Is there a complete gap above band 1 of a hexagonal lattice with plane group p3?

An atom in the infinite continuum has H = −∇² + V with

V = 1.5 [cos x + cos y + cos(x − y)] − [sin(2x − y) − sin(x − 2y) − sin(x + y)] − 1.5 [sin 2x − sin 2y − sin(2x − 2y)].

The coordinates are the phases bᵢ·r of the cell's reciprocal basis, so ∇² = ∂x² + ∂x∂y + ∂y², with energies in units of ħ²b₁²/2m. Reciprocal vectors G = (h, j) have integer entries, and |G|² = h² + hj + j². Bound Δ = min E₂(k) − max E₁(k), over the whole Brillouin zone of the primitive cell.

Bounds are rounded outwards (lower ones down, upper ones up), and squared distances are rounded up. Percentages and bounds on Δ come from the printed numbers, unless marked “before rounding” or “by slope”.

Term by term V ≥ −(1.5×3 + 1×3 + 1.5×3) = −12, and subdividing the cell proves V ≥ v = −6.15. Treated as separate oscillators (uncertified), the wells give Δ ≈ 1.4.

well at (in units of π) | per primitive cell | V | curvatures κ | quanta √(2κ) | lowest level
(4/3, 2/3) | 1 | −6.15 | 8.92, 8.92 | 4.22, 4.22 | −1.93
(0.53, 0.77) | 3 | −4.45 | 5.33, 10.4 | 3.26, 4.56 | −0.54

Symmetry and time reversal leave 1/6 of the zone, a triangle with corners Γ = (0, 0), K′ = (2/3, −1/3) and K = (1/3, 1/3), where |k|² ≤ 1/3. Plane waves up to a cutoff give upper bounds. On the rest H(k) ≥ d(G) = (|G| − |k|max)² − 6.15. If every d exceeds −1.2, subtracting Σ V|G⟩⟨G|V/(d + 1.2) over them (Schur) gives a lower matrix, whose levels below −1.2 are lower bounds at every k. Where a coarse search puts the edges, the two matrices give:

G² up to | waves | least d | E₁ at K′ | E₂ at K′
3 | 13 | (√4 − 0.577)² − 6.15 ≈ −4.1 | ≤ −1.72, no lower bound | ≤ −0.89, no lower bound
4 | 19 | (√7 − 0.577)² − 6.15 ≈ −1.9 | ≤ −2.09, no lower bound | ≤ −1.08, no lower bound
13 | 55 | (√16 − 0.577)² − 6.15 ≈ 5.6 | [−2.517, −2.483] | [−1.385, −1.366]
27 | 97 | (√28 − 0.577)² − 6.15 ≈ 16.1 | [−2.49944, −2.49877] | [−1.37539, −1.37516]
49 | 187 | (√52 − 0.577)² − 6.15 ≈ 37.9 | [−2.49922, −2.49921] | [−1.37532, −1.37531]

With 187 waves, the symmetry points and corners show that Δ ≤ −1.37 + 2.5 = 1.13:

k | levels for V = 0 | E₁ | E₂
Γ | 0, 1 (×6) | [−2.51, −2.50] | [−1.29, −1.28]
M = (1/2, 0) | 1/4 (×2) | [−2.50, −2.49] | [−1.37, −1.36]
K′ | 1/3 (×3) | [−2.50, −2.49] | [−1.38, −1.37]

In between, use that H(k) − |k|² is affine in k. Cut the domain into six cells and freeze the lowest state of each centre. Its energy is at least E₁ and convex in k, so the corners prove E₁ ≤ −2.46:

corners | top Ritz value there
Γ, (1/3, −1/6), (1/6, 1/6) | −2.47, −2.47, −2.47
(1/6, 1/6), (1/3, −1/6), (1/3, 1/12) | −2.48, −2.47, −2.49
(1/6, 1/6), (1/3, 1/12), K | −2.48, −2.49, −2.46
(1/3, −1/6), (1/2, 0), (1/3, 1/12) | −2.47, −2.48, −2.49
(1/3, −1/6), K′, (1/2, 0) | −2.47, −2.47, −2.47
(1/3, 1/12), (1/2, 0), K | −2.49, −2.48, −2.46

For E₂, cut the domain afresh, and in each cell add to the lower matrix a large multiple of the projector on the centre's lowest state. That has rank one, so the least eigenvalue μ is still at most E₂. For any point c, μ − |k − c|² is concave in k, so its least value at the corners bounds the whole cell. With rounded entries this gives E₂ ≥ −1.41:

corners | μ there | c | squared distance to c | least difference
Γ, (1/3, −1/6), (1/6, 1/6) | −1.29, −1.35, −1.35 | (0.25, 0) | 0.07, 0.03, 0.03 | −1.38
(1/6, 1/6), (1/3, −1/6), (1/3, 1/12) | −1.35, −1.35, −1.37 | (0.33, 0) | 0.03, 0.03, 0.01 | −1.38
(1/6, 1/6), (1/3, 1/12), K | −1.35, −1.37, −1.38 | (0.33, 0.23) | 0.05, 0.03, 0.02 | −1.40
(1/3, −1/6), (1/2, 0), (1/3, 1/12) | −1.35, −1.38, −1.37 | (0.45, −0.05) | 0.05, 0.01, 0.02 | −1.40
(1/3, −1/6), K′, (1/2, 0) | −1.35, −1.38, −1.38 | (0.56, −0.17) | 0.06, 0.03, 0.03 | −1.41
(1/3, 1/12), (1/2, 0), K | −1.37, −1.37, −1.38 | (0.41, 0.19) | 0.03, 0.03, 0.02 | −1.40

Conversely, E₁ ≥ −2.49922 at K and E₂ ≤ −1.37531 at K′, so Δ ≤ 1.12391. The slack is the distance to that, as a share of its size. Now bisect the worst cell repeatedly, each half keeping its parent's bound if that is better. Here the corner values and distances aren't rounded. For comparison, the last column uses only that √(E + 6.15) has slope at most 1 in k, with at least as many cells.

cells | max E₁ ≤ | min E₂ ≥ | Δ ≥ | slack | time | Δ ≥, by slope
1 + 1 | −2.38 | −1.48 | 0.90 | 20% | 66 ms | −1.59
6 + 6 | −2.468 | −1.397 | 1.071 | 4.7% | 0.5 s | −0.30
24 + 24 | −2.4915 | −1.3771 | 1.1144 | 0.85% | 2.1 s | 0.41
100 + 100 | −2.4975 | −1.3754 | 1.1221 | 0.16% | 8.6 s | 0.77
400 + 100 | −2.49906 | −1.37532 | 1.12374 | 0.015% | 14 s | 0.95

So 1.12374 ≤ Δ ≤ 1.12391, and the gap is complete. Before rounding, the cutoff's uncertainty in the two levels behind the upper bound makes up under 1% of this interval. Discarding the cells whose bounds rule them out puts the minimum within 0.003 of K′, up to symmetry. The oscillator estimate is about 1.2 times the gap.

The same proof at other depths gives:

V scaled by | max E₁ | min E₂ | Δ
0.25 | [−0.06, −0.05] | [0.05, 0.06] | [0.10, 0.12]
0.5 | [−0.72, −0.71] | [−0.34, −0.33] | [0.37, 0.39]
0.75 | [−1.56, −1.55] | [−0.83, −0.81] | [0.72, 0.75]
1 | [−2.49922, −2.49906] | [−1.37532, −1.37531] | [1.12374, 1.12391]